Boundary terms in a cluster bound for the attractive Hubbard model on the diamond chain with flux π at n = 4/9

Spin-½ electrons move on an infinite one-dimensional lattice with sites A, B and C in each cell. Each cell's bonds, with the far end's cell offset in brackets, are A–B, A–C, B–A(1), with t = 1; C–A(1), with t = −1. Coordination numbers are 4 for A, and 2 for B and C.

  H = −Σ_bonds t T_ij + Σ_sites U d_i,

with T_ij = Σ_σ (c†_iσ c_jσ + h.c.), n_i = n_i↑ + n_i↓ and d_i = n_i↑ n_i↓. Here U = −8. There are n = 4/9 electrons per site, or 4/3 per cell, and e is the ground-state energy per site.

Take the cluster A0 B0 C0 A1 B1 C1, with sites numbered 1 to 6 in that order. Sites are named by position, so B1 is site B of cell 1. Which equalities between the means of equivalent operators raise its lower bound on e most, starting from equal weights?

Bounds are rounded outwards (lower ones down, upper ones up). Gaps and percentages come from the printed numbers.

Averaging a ground state over the lattice's symmetries keeps its energy and gives equivalent terms equal means. The equivalent sites are B ~ C. Symmetries may change signs of c, so within a type a hopping on a bond of opposite t counts with a minus sign. So if a cluster operator h has the same total coefficient, for each type of term, as one cell of H − μ Σ n_i, then 3e − (4/3)μ = ⟨h⟩, which is at least the lowest level λ of h over all sectors of particle number and Sᶻ. Each bound has its own best μ, and a cluster's means refer to a mixture of the lowest states of h with the right density. The cluster has the bonds 12 13 24 34 45 46. Equal weights give
  h = −(2/3)(T_12 + T_13 + T_24 + T_45 + T_46) + (2/3) T_34 − 4(d_1 + d_2 + d_3 + d_4 + d_5 + d_6) − μ[0.5(n_1 + n_2 + n_3 + n_4 + n_5 + n_6)],
and e ≥ −2.18659 at μ ≈ −4.63. The largest sector has 400 states. Some of the means that should agree are (uncertified)
  d_1 0.192, d_4 0.582;
  d_2 0.120, d_3 0.120, d_5 0.036, d_6 0.036;
  T_12 0.345, T_13 0.345, T_24 0.704, −T_34 0.704, T_45 0.611, T_46 0.611;
  n_1 0.437, n_4 1.342;
  n_2 0.323, n_3 0.323, n_5 0.121, n_6 0.121.

Upper bounds come from trial states. Uncorrelated sites, filled at random so as to minimize just the on-site terms, have energy −16/9. A BCS state (on-site pair amplitudes up to 0.46) gives e ≤ −2.02667. Matrix-product states of bond dimension 16, 40 and 100 give e ≤ −2.05675, −2.05892 and −2.05902. A gap is the distance from a lower bound to −2.05902, relative to the energy −16/9 + 2.05902 ≈ 0.28124 gained over the uncorrelated sites.

If operators F and G are equivalent in the lattice, a multiple of F − G may be added to h, and the best one forces ⟨F⟩ = ⟨G⟩. The sign changes can also make a mean vanish. Such operators are left out here, although forcing them to zero may gain more than any of these relations. We write P_ij = c†_i↑ c†_i↓ c_j↓ c_j↑ + h.c., X_ij = Σ_σ (c†_iσ c_jσ + h.c.) n_i,−σ, Y_ij = Σ_σ (c†_iσ c_jσ + h.c.)(n_i,−σ − n_j,−σ)² and R_kij = c†_k↑ c†_k↓ (c_i↓ c_j↑ + c_j↓ c_i↑) + h.c. For the five types of operator whose means disagree most, among simple ones on up to three orbitals, imposing just the most violated relation gives
  n_4 − n_1, with mean 0.905: e ≥ −2.16168;
  d_4 − d_1, with mean 0.390: e ≥ −2.16433;
  T_24 − T_13, with mean 0.359: e ≥ −2.17903;
  Y_24 − Y_13, with mean 0.306: e ≥ −2.18011;
  X_42 − X_13, with mean 0.271: e ≥ −2.17400.
Each step below makes such trials and keeps the best, reoptimizing all coefficients. An arrow is a translation, and ~ another symmetry.
step | F | G | their sites | ⟨F⟩, ⟨G⟩ before | both after | lower bound | its rise as a share of the starting gap
1 | n_4 | n_1 | A1 → A0 | 1.342, 0.437 | 0.844 | −2.16168 | 20%
2 | P_23 | P_56 | B0 C0 → B1 C1 | 0.236, 0.065 | 0.146 | −2.15507 | 5.2%
3 | n_4 T_56 | −n_4 T_23 | A1 B1 C1 ~ A1 B0 C0 | 0.068, −0.032 | 0.044 | −2.14822 | 5.4%
4 | −n_4 T_23 | n_1 T_23 | A1 B0 C0 ~ A0 B0 C0 | 0.044, −0.054 | 0.011 | −2.14513 | 2.4%
5 | n_2 n_3 | n_5 n_6 | B0 C0 → B1 C1 | 0.069, 0.013 | 0.028 | −2.14399 | 0.9%
6 | d_1 | d_4 | A0 → A1 | 0.393, 0.365 | 0.377 | −2.13336 | 8.3%
7 | X_13 | X_46 | A0 C0 → A1 C1 | 0.380, 0.257 | 0.287 | −2.13036 | 2.4%
8 | X_12 | X_45 | A0 B0 → A1 B1 | 0.447, 0.241 | 0.309 | −2.11190 | 14%
9 | Y_12 | Y_24 | A0 B0 ~ B0 A1 | 0.456, 0.342 | 0.411 | −2.10992 | 1.6%
10 | X_46 | −X_43 | A1 C1 ~ A1 C0 | 0.317, 0.232 | 0.284 | −2.10690 | 2.4%
11 | R_456 | −R_423 | A1 B1 C1 ~ A1 B0 C0 | 0.086, 0.017 | 0.050 | −2.10553 | 1.1%
12 | R_456 | R_123 | A1 B1 C1 → A0 B0 C0 | 0.050, 0.017 | 0.036 | −2.10519 | 0.3%
13 | n_1 n_2 | n_2 n_4 | A0 B0 ~ B0 A1 | 0.088, 0.061 | 0.070 | −2.10494 | 0.2%
14 | R_413 | −R_134 | A1 A0 C0 ~ A0 C0 A1 | 0.182, 0.159 | 0.164 | −2.10471 | 0.2%
15 | −R_623 | R_256 | C1 B0 C0 ~ B0 B1 C1 | 0.010, −0.002 | 0.006 | −2.10429 | 0.3%

At step 6 the largest mismatch, 0.055 between R_456 and −R_423, would have gained 0.00091, against 0.01063 for the one kept. Steps 2, 3, 4, 5, 7, 8, 9, 10, 11, 12, 13, 14 and 15 bring in operators that h did not contain. Rounded to three decimals, the final certificate, at μ = −4.601, adds to h
  2.02(n_4 − n_1) + 0.159(P_23 − P_56) + 0.409(n_4 T_56 + n_4 T_23) + 0.145(−n_4 T_23 − n_1 T_23) + 0.143(n_2 n_3 − n_5 n_6) + 3.501(d_1 − d_4) + 0.438(X_13 − X_46) + 0.288(X_12 − X_45) + 0.124(Y_12 − Y_24) + 0.144(X_46 + X_43) + 0.152(R_456 + R_423) + 0.072(R_456 − R_123) + 0.104(n_1 n_2 − n_2 n_4) + 0.056(R_413 + R_134) + 0.187(−R_623 − R_256).
With 0, 1, 2, … electrons the lowest levels are about 0.00, −0.09, −0.178, −0.178, −0.178, −0.178, −0.178, 0.40, 0.49, 1.71, 1.83, 3.47, 3.61. The proved minimum gives e ≥ [−0.17828 − 4.601 × 4/3]/3 ≥ −2.10432. A separate certificate, not shown, has less rounded coefficients, and its own minimum over all particle numbers gives −2.10429.

Optimizing the weights of H's terms imposes 13 relations and gives −2.08302. Whole families, with S_i the spin at i and S_ij = ½ c†_i σ c_j + h.c. (σ being the Pauli matrices), add to that:
family | more relations | lower bound | share of that gap closed
+ X_ij | 18 | −2.06749 | 65%
+ S_k·S_ij | 38 | −2.06869 | 60%
+ R_kij | 38 | −2.07078 | 51%
+ S_i·S_j | 9 | −2.07082 | 51%
+ Y_ij | 8 | −2.07127 | 49%
+ d_k T_ij | 38 | −2.07987 | 13%
+ n_i d_j | 22 | −2.08013 | 12%
+ n_k T_ij | 38 | −2.08034 | 11%
+ n_i n_j | 9 | −2.08046 | 11%
+ n_k S_i·S_j | 38 | −2.08058 | 10%
+ P_ij | 9 | −2.08112 | 7.9%
+ d_k S_i·S_j | 38 | −2.08129 | 7.2%
+ d_i d_j | 9 | −2.08203 | 4.1%
+ n_k n_i n_j | 11 | −2.08239 | 2.6%
+ the families on up to two orbitals together | 87 | −2.06523 | 74%
The first eight families' largest mismatches at the optimized weights are X_12 0.301 against X_46 0.238; S_2·S_13 0.002 against S_5·S_46 −0.036; R_456 0.310 against R_123 0.023; S_2·S_3 −0.0004 against S_5·S_6 −0.023; Y_13 0.404 against Y_45 0.347; d_4 T_56 0.002 against d_1 T_23 −0.029; n_2 d_1 0.028 against n_5 d_4 0.004; n_4 T_56 0.040 against n_1 T_23 −0.013.
The family T_ij, with three relations, gains next to nothing alone and has no row. The last row took 7 s from a warm start, and the 15 chosen relations reach 68% of its gain over their starting point.

The gap 0.00621 of the best bound splits among the terms of H by the difference of their uncertified means (each T as on the first bond of its type):
term | coefficient per site | mean in the bound | in the best trial state | part of the gap
d_i on A | −8/3 | 0.39307 | 0.41099 | −0.0478
d_i on B and C | −16/3 | 0.09122 | 0.08245 | 0.0468
T_ij | −4/3 | 0.39790 | 0.39250 | 0.0072

Result: −2.06523 ≤ e ≤ −2.05902, a gap of 2.2%. The lower bound comes from adding the families on up to two orbitals together, by a separate certificate that is not shown. The best mean-field energy found, −2.02667, is too high by 0.03235 to 0.03856.